The second electron miniband of an InAs/InP superlattice with four layers in 14.3 nm

At zero in-plane momentum, an electron's envelope u(z) has H = −(d/dz) p (d/dz) + V, with p = (38.1/m) meV nm² for a relative mass m. These model layers repeat without end:

layer | material | d (nm) | V (meV) | m
1 | InP | 0.8 | 600 | 0.08
2 | InAs | 5 | 0 | 0.023
3 | InP | 3.5 | 600 | 0.08
4 | InAs | 5 | 0 | 0.023

Enclose miniband 2 for all Bloch vectors, in meV.

All bounds are rounded outwards (lower ones down, upper ones up). Widths, gaps and percentages come from the printed bounds.

A free (Neumann) cut lets u jump, so it can only lower the levels. A hard (Dirichlet) one forces u = 0, and can only raise them. Neither leaves any dependence on the Bloch vector. Cutting all four interfaces leaves boxes with levels V + p(jπ/d)², from j = 0 if free and j = 1 if hard. Here p ≈ 476.25, 1657, 476.25, 1657 and pπ²/d² ≈ 7344, 654, 384, 654. Rounded outwards, the free levels start 0, 0, 600 and the hard ones 654, 654, 984.

Cutting through the middles of layers 1 and 3 leaves two wells.

between layers | lowest free levels ≥ | lowest hard levels ≤
1 and 3 | 104.7, 628.1 | 212.8, 989.5
3 and 1 | 104.7, 628.1 | 212.8, 989.5

Sorted, these put miniband 2 in [104.7, 212.8] and miniband 3 above 628.1, which proves a gap between them.

Each level is certified by a count. A layer's solution with end values u and w gives ⟨H − E⟩ = a(u² + w²) − 2buw, where q = √(|E − V|/p), a = pq cot qd and b = pq/sin qd (hyperbolic if E < V). Adding these forms gives an exact Schur complement, a cyclic matrix in which neighbouring interfaces couple by −b (the last by +b if u is antiperiodic). So the levels below E number Σ ⌊qd/π⌋, over layers with E > V, plus that matrix's negative pivots (Wittrick–Williams).

By Floquet theory the bottom of miniband 2 is the second antiperiodic level. At E = 201.4, with p and q unrounded in the later columns:

layer | E − V | q | qd | a | b
1 | −398.6 | 0.9149 | 0.732 | 697.994 | 545.309
2 | 201.4 | 0.3487 | 1.743 | −100.708 | 586.315
3 | −398.6 | 0.9149 | 3.202 | 437.143 | 35.508
4 | 201.4 | 0.3487 | 1.743 | −100.708 | 586.315

From the interface before layer 1, the diagonal is 597.286, 597.286, 336.435, 336.435 and the corner entry 586.315. These rounded entries have pivots 597, 99.4, −3121, 0.13, of the same signs as the exact ones, so the count is 0 + 1 = 1 and the bottom is above 201.4.

The top of miniband 2 is the second periodic level. At E = 212.8:

layer | E − V | q | qd | a | b
1 | −387.2 | 0.9017 | 0.721 | 695.153 | 546.657
2 | 212.8 | 0.3584 | 1.792 | −133.568 | 608.562
3 | −387.2 | 0.9017 | 3.156 | 430.984 | 36.655
4 | 212.8 | 0.3584 | 1.792 | −133.568 | 608.562

From the interface before layer 1, the diagonal is 561.585, 561.585, 297.416, 297.416 and the corner entry −608.562. These rounded entries have pivots 562, 29.5, −12274, −0.21, of the same signs as the exact ones, so the count is 0 + 2 = 2 and the top is below 212.8.

Bisecting on the same count gives the levels for each choice of cut:

cut at | bottom ≥ | top ≤ | excess over the last row's width | time
every interface | 0 | 654 | 5647% | –
every barrier | 104.7 | 212.8 | 850% | 0.2 s
middle of layer 1 only | 109 | 213 | 814% | 48 ms on average
middle of layer 2 only | 149 | 628 | 4109% | –
middle of layer 3 only | 201.41 | 212.79 | none to these digits | –
middle of layer 4 only | 149 | 628 | 4109% | –
no cut | 201.41 | 212.79 | – | 43 ms

With no cut, the bottom is also at most 201.42 and the top at least 212.78, so the width lies in [11.36, 11.38]. Miniband 1 ends in [109.79, 109.80], so the gap below lies in [91.61, 91.63]. Miniband 3 starts in [628.18, 628.19], so the gap above lies in [415.39, 415.41].